Bose–Hubbard model on the diamond lattice at filling 3/2

Each site of the infinite diamond lattice holds any number of bosons, n = b†b. A site has 4 neighbours.
H = −Σ_⟨ij⟩ K_ij + Σ u_i, with K_ij = b_i†b_j + h.c. and u = 3n(n − 1).
Bound e, the lowest energy per site at mean density ⟨n⟩ = 3/2.

Bounds and percentage ranges are rounded outwards (lower ends down, upper ends up). Gaps and other percentages come from the printed numbers.

Anderson's bound writes H as a sum of overlapping cluster Hamiltonians h, each at least its lowest level. A chemical potential handles the density: replacing u by v = u − 1.4n shifts e by −2.1. Each h conserves N = Σ n, so small N can be diagonalized (levels at or near the minimum are rounded down, to certified floors). For the tail of large N, h is bounded by a sum of one-site floors, since ±K_ij ≤ n_i + n_j.
A bond has h = −K₁₂ + ¼(v₁ + v₂). On |2, 1⟩, |3, 0⟩ (symmetrized) it is [−1.55, −√3; −√3, 3.45]. For N = 0…4 the lowest levels are 0, −1.35, −2.086, −2.0914, −1.377. For whole n the floor is 0.75n² − 2.1n ≥ 2n − 5.55 on each end, so h ≥ 2N − 11.1, which is at least −1.1 from N = 5 on. So e ≥ 2.1 + 2 × (−2.0914) ≥ −2.083.

For the star of bonds around a site, let h be 0.58u − 2.03n at the centre, plus the mean of 0.42u − 1.05n − 2K over its 4 neighbours. For N = 0…10 the lowest levels are 0, −2.481, −3.584, −4.42, −5.069, −5.552, −5.873, −6.0302, −6.028, −5.87, −5.555, and none is below −5.086 from there to N = 14. For whole n the floor is 1.74n² − 5.77n ≥ n − 6.58 on the centre and 0.315n² − 1.0775n ≥ n − 3.3975 on each of 4 tips, so h ≥ N − 20.17, which is at least −5.17 from N = 15 on. The stars add up to H with u replaced by u − 3.08n, so e ≥ 4.62 − 6.0302 ≥ −1.411.

Trial states bound e from above. The best Gutzwiller product of one-site states that was found has probabilities P(0), P(1), … ≈ 0.075, 0.448, 0.386, 0.084, 0.007, <0.001, … with |⟨b⟩| = 1.13. From its unrounded amplitudes, on-site energy 4.089 and hopping −5.146 give e ≤ −1.057. Products of clusters of 2 sites, holding 1/4 of the bonds, give −1.081. Those of 4 sites, holding 3/8 of the bonds, give −1.095.

In the table, a cluster's bonds first have equal weights within a class, each with its share of its ends. Then each u, n and bond gets its own weight. The chemical potential is optimized for every entry. Sectors up to the listed N are certified one by one, on symmetric states, which hold the lowest level by Perron–Frobenius. A double star is a bond and every bond that touches it. Gaps from the reweighted bounds to −1.095 are relative to T = 5.16, the size of the hopping energy in the cluster product.
clusters | sites | N ≤ | states in the largest sector | e ≥ (equal) | e ≥ (reweighted) | gap | seconds
bonds | 2 | 24 | 13 | −2.083 | −2.083 | 19% | 0.06
stars | 5 | 16 | 359 | −1.418 | −1.410 | 6.1% | 0.5
hexagons | 6 | 15 | 1353 | −1.464 | −1.464 | 7.2% | 0.3
double stars | 8 | 24 | 71785 | −1.358 | −1.327 | 4.5% | 31

Once averaged over the lattice's symmetries, a state has the same ⟨n⟩, ⟨u⟩ and ⟨K⟩ throughout each class, and reweighting exploits that. The optimum of the equally weighted double stars has these uncertified averages:
part | averages | its best share of the class's u or K
α: 2 sites of degree 4 | ⟨n⟩ = 1.50, ⟨u⟩ = 4.00 | 0.70
β: 6 sites of degree 1 | ⟨n⟩ = 1.50, ⟨u⟩ = 3.81 | 0.30
1 bond α–α | ⟨K⟩ = 2.51 | 0.29
6 bonds α–β | ⟨K⟩ = 2.66 | 0.71
After reweighting, ⟨u⟩ = 3.94 on sites and ⟨K⟩ = 2.63 on bonds. Leaving the weights of n, of u or of the bonds unoptimized gives −1.335, −1.347 or −1.352. With all weights free, also making equivalent sites agree on every P(n) up to n = 5 adds nothing visible. At the reweighted optimum (−1.327) the 8-site cluster has N = 12, and P(n) ≈ 0.067, 0.452, 0.401, 0.076, 0.004, <0.001, … on a site of degree 4, against 0.074, 0.449, 0.388, 0.083, 0.006, <0.001, … in the cluster product. Thus −1.327 ≤ e ≤ −1.095, and the Gutzwiller bound is too high by 0.73% to 5.3% of T.

With the hopping scaled by s, using reweighted stars:
s | e ≥ | Gutzwiller e ≤ | its largest |⟨b⟩|
1/4 | 2.186 | 2.323 | 0.92
1/2 | 1.110 | 1.346 | 1.04
3/4 | −0.109 | 0.195 | 1.10
5/4 | −2.761 | −2.369 | 1.16
3/2 | −4.145 | −3.721 | 1.17
2 | −6.976 | −6.502 | 1.19
As e is concave in s, the true hopping energy at s = 1 is at least (−6.976 + 1.095)/1 = −5.881 and at most (−1.095 − 1.11)/0.5 = −4.41.